Bose–Hubbard model on the square tube at filling 2/3

Each site of the infinite square tube (four legs, joined by a ring of rungs at every step) holds any number of bosons, n = b†b. A site has 2 leg bonds and 2 rung bonds.
H = −Σ_leg K_ij − ½ Σ_rung K_ij + Σ u_i, with K_ij = b_i†b_j + h.c. and u = n(n − 1).
Bound e, the lowest energy per site at mean density ⟨n⟩ = 2/3.

Bounds and percentage ranges are rounded outwards (lower ends down, upper ends up). Gaps and other percentages come from the printed numbers.

Anderson's bound writes H as a sum of overlapping cluster Hamiltonians h, each at least its lowest level. A chemical potential handles the density: replacing u by v = u + 2.1n shifts e by 1.4. Each h conserves N = Σ n, so small N can be diagonalized (levels at or near the minimum are rounded down, to certified floors). For the tail of large N, h is bounded by a sum of one-site floors, since ±K_ij ≤ n_i + n_j.
A leg bond has h = −K₁₂ + (1/3)(v₁ + v₂). On |1, 1⟩, |2, 0⟩ (symmetrized) it is [1.4, −2; −2, 31/15]. For N = 0…2 the lowest levels are 0, −0.3001, −0.294. For whole n the floor is (1/3)n² − (19/30)n ≥ 0.3n − 0.6 on each end, so h ≥ 0.3N − 1.2, which is at least −0.3 from N = 3 on.
A rung bond has 1/2 times the h of a leg bond.
So e ≥ −1.4 − 0.3001 − 0.1501 ≥ −1.851.

For the star of bonds around a site, let h be 0.56u + n at the centre, plus the mean of 0.29u + 0.69n − K over its 2 leg neighbours, plus the mean of 0.15u + 0.31n − 0.5K over its 2 rung neighbours. For N = 0…7 the lowest levels are 0, −0.22, −0.346, −0.4033, −0.4035, −0.35, −0.246, −0.091, and none is below 0.114 from there to N = 10. For whole n the floor is 0.56n² − 1.06n ≥ 0.3n − 0.8 on the centre, 0.145n² − 0.3n ≥ 0.3n − 0.62 on each of 2 tips and 0.075n² − 0.17n ≥ 0.3n − 0.735 on each of 2 tips, so h ≥ 0.3N − 3.51, which is at least −0.21 from N = 11 on. The stars add up to H with u replaced by u + 2n, so e ≥ −4/3 − 0.4035 ≥ −1.737.

Trial states bound e from above. The best Gutzwiller product of one-site states that was found has probabilities P(0), P(1), … ≈ 0.462, 0.421, 0.105, 0.011, 0.001, <0.001, … with |⟨b⟩| = 0.80. From its unrounded amplitudes, on-site energy 0.283 and hopping −1.933 give e ≤ −1.650. Products of clusters of 2 sites, holding 1/2 of the leg bonds, give −1.656. Matrix-product states of bond dimension 2, 4, 8 and 12 give −1.663, −1.670, −1.675 and −1.675.

In the table, a cluster's bonds first have equal weights within a class, each with its share of its ends. Then each u, n and bond gets its own weight. The chemical potential is optimized for every entry. Sectors up to the listed N are certified one by one, on symmetric states, which hold the lowest level by Perron–Frobenius. A double star is a bond and every bond that touches it. 'With all neighbours' adds every adjacent site, and all bonds among them. An asterisk means that the tail's floor is reached, so a higher N could do better. Gaps from the reweighted bounds to −1.675 are relative to T = 1.93, the size of the hopping energy in the matrix-product state.
clusters | sites | N ≤ | states in the largest sector | e ≥ (equal) | e ≥ (reweighted) | gap | seconds
bonds | 2, 2 | 24 | 13 | −1.848 | −1.848 | 9.0% | 0.2
4-rings | 4, 4 | 7 | 30 | −1.776 | −1.761 | 4.5% | 0.1
stars | 5 | 12 | 588 | −1.739 | −1.737 | 3.2% | 0.9
two 4-rings on one bond | 6, 6, 6 | 11 | 2184 | −1.740 | −1.731 | 2.9% | 2
double stars | 8, 8 | 18 | 80643 | −1.718 | −1.711 | 1.9% | 74
bonds with all neighbours | 8, 8 | 14 | 30084 | −1.718 | −1.711* | 1.9% | 15
sections 2 sites long | 8 | 12 | 3460 | −1.725 | −1.725 | 2.6% | 0.5

Once averaged over the lattice's symmetries, a state has the same ⟨n⟩, ⟨u⟩ and ⟨K⟩ throughout each class, and reweighting exploits that. The optimum of the equally weighted double stars has these uncertified averages:
part | averages | its best share of the class's u or K
α: 2 sites of degree 4 | ⟨n⟩ = 0.66, ⟨u⟩ = 0.227 | 0.69
β: 2 sites of degree 1 | ⟨n⟩ = 0.65, ⟨u⟩ = 0.202 | 0.14
γ: 4 sites of degree 1 | ⟨n⟩ = 0.60, ⟨u⟩ = 0.172 | 0.15
1 leg bond α–α | ⟨K⟩ = 1.26 | 0.50
2 leg bonds α–β | ⟨K⟩ = 1.28 | 0.48
4 rung bonds α–γ | ⟨K⟩ = 1.22 | 0.98
δ: 2 sites of degree 4 | ⟨n⟩ = 0.69, ⟨u⟩ = 0.253 | 0.01
ε: 4 sites of degree 1 | ⟨n⟩ = 0.69, ⟨u⟩ = 0.231 | 0.01
ζ: 2 sites of degree 1 | ⟨n⟩ = 0.66, ⟨u⟩ = 0.211 | <0.01
4 leg bonds δ–ε | ⟨K⟩ = 1.35 | 0.02
1 rung bond δ–δ | ⟨K⟩ = 1.26 | 0.01
2 rung bonds δ–ζ | ⟨K⟩ = 1.31 | 0.01
After reweighting, ⟨u⟩ = 0.218 to 0.234 on sites, ⟨K⟩ = 1.30 on leg bonds and ⟨K⟩ = 1.29 on rung bonds. Leaving the weights of n, of u or of the bonds unoptimized gives −1.714, −1.714 or −1.717. With all weights free, also making equivalent sites agree on every P(n) up to n = 4 adds nothing visible. Thus −1.711 ≤ e ≤ −1.675, and the Gutzwiller bound is too high by 1.2% to 3.2% of T.

With the hopping scaled by s, using reweighted sections 2 sites long:
s | e ≥ | Gutzwiller e ≤ | its largest |⟨b⟩|
1/4 | −0.330 | −0.278 | 0.72
1/2 | −0.772 | −0.705 | 0.78
3/4 | −1.242 | −1.170 | 0.80
5/4 | −2.212 | −2.136 | 0.81
3/2 | −2.703 | −2.625 | 0.81
2 | −3.690 | −3.611 | 0.81
As e is concave in s, the true hopping energy at s = 1 is at least (−3.69 + 1.675)/1 = −2.015 and at most (−1.675 + 0.772)/0.5 = −1.806.